The band edge of a layered potential

(a) A particle on the line has H = −d²/dx² + V (ħ²/2m = 1). V is periodic, and each period has layers of widths w = (1/4, 1/2, 1/4) and heights h = (0, 10, 3). Enclose the bottom E₀ of the spectrum.
(b) As in (a), with h = (0, 16, 3).

Bounds are rounded outwards (lower ones down, upper ones up), the free gap is rounded down, and the rank-one test's sum is rounded up. Percentages come from the rounded numbers as printed.

(a) The bottom belongs to a periodic function, and H ≥ V + W′ − W² for any W. The mean of V is μ = (5 + 3/4) = 23/4, an upper bound. With W′ = μ − V, W passes the interfaces at 0, 23/16, −11/16, 0 plus a constant, so centring it gives E₀ ≥ 23/4 − (17/16)² = 1183/256 > 4.62109.

On one period −d²/dx² ≥ Δ(1 − |1⟩⟨1|), with Δ ≤ 4π²/(Σw)², the free gap, and |1⟩ the normalized constant. By Cauchy–Schwarz, H ≥ E if E < Δ and Σw/(h + Δ − E) ≤ Σw/Δ. Here 4π² > 39 = Δ, and E = 21/4 passes the rank-one test: 1/135 + 2/175 + 1/147 ≤ 0.0256387 ≤ 1/39. So E₀ ≥ 21/4 = 5.25.

For an upper bound let g be periodic with mean zero and g″ = V − μ, so that ∫Vg = −∫g′². At depth t in each layer, the first-order correction is
  g = 17/128 + 9t/32 − 23t²/8: ∫g′² = 1117/12288, ∫g² = 6319/1966080
  g = 3/128 − 37t/32 + 17t²/8: ∫g′² = 1183/6144, ∫g² = 2357/491520
  g = −3/128 + 31t/32 − 11t²/8: ∫g′² = 1321/12288, ∫g² = 3361/1966080
In all ∫g′² = 1201/3072, ∫g² = 4777/491520 and ∫(V − μ)g² = −459/163840. So 1 + g gives E₀ ≤ 23/4 + (−1201/3072 − 459/163840)/(1 + 4777/491520) < 5.36004.

So 5.25000 ≤ E₀ ≤ 5.36004, a gap of 28% of the depth below V's mean (0.390). Numerically (uncertified) E₀ ≈ 5.359672. On the same scale the lower bounds 4.62109 and 5.25000 miss it by 189% and 28%, and the upper bounds 5.75000 and 5.36004 by 100% and 0.094%.

(b) The mean of V is μ = (8 + 3/4) = 35/4, an upper bound. With W′ = μ − V, W passes the interfaces at 0, 35/16, −23/16, 0 plus a constant, so centring it gives E₀ ≥ 35/4 − (29/16)² = 1399/256 > 5.4648.

Here 4π² > 39 = Δ, and E = 59/8 passes the rank-one test: 2/253 + 4/381 + 2/277 ≤ 0.025625 ≤ 1/39. So E₀ ≥ 59/8 = 7.375.

At depth t in each layer, the first-order correction is
  g = 29/128 + 9t/32 − 35t²/8: ∫g′² = 3253/12288, ∫g² = 3239/393216
  g = 3/128 − 61t/32 + 29t²/8: ∫g′² = 3391/6144, ∫g² = 6773/491520
  g = −3/128 + 55t/32 − 23t²/8: ∫g′² = 3601/12288, ∫g² = 11149/1966080
In all ∫g′² = 3409/3072, ∫g² = 13609/491520 and ∫(V − μ)g² = −783/163840. So 1 + g gives E₀ ≤ 35/4 + (−3409/3072 − 783/163840)/(1 + 13609/491520) < 7.6656.

So 7.3750 ≤ E₀ ≤ 7.6656, a gap of 27% of the depth below V's mean (1.09). Numerically (uncertified) E₀ ≈ 7.66307. On the same scale the lower bounds 5.4648 and 7.3750 miss it by 202% and 26%, and the upper bounds 8.7500 and 7.6656 by 100% and 0.23%.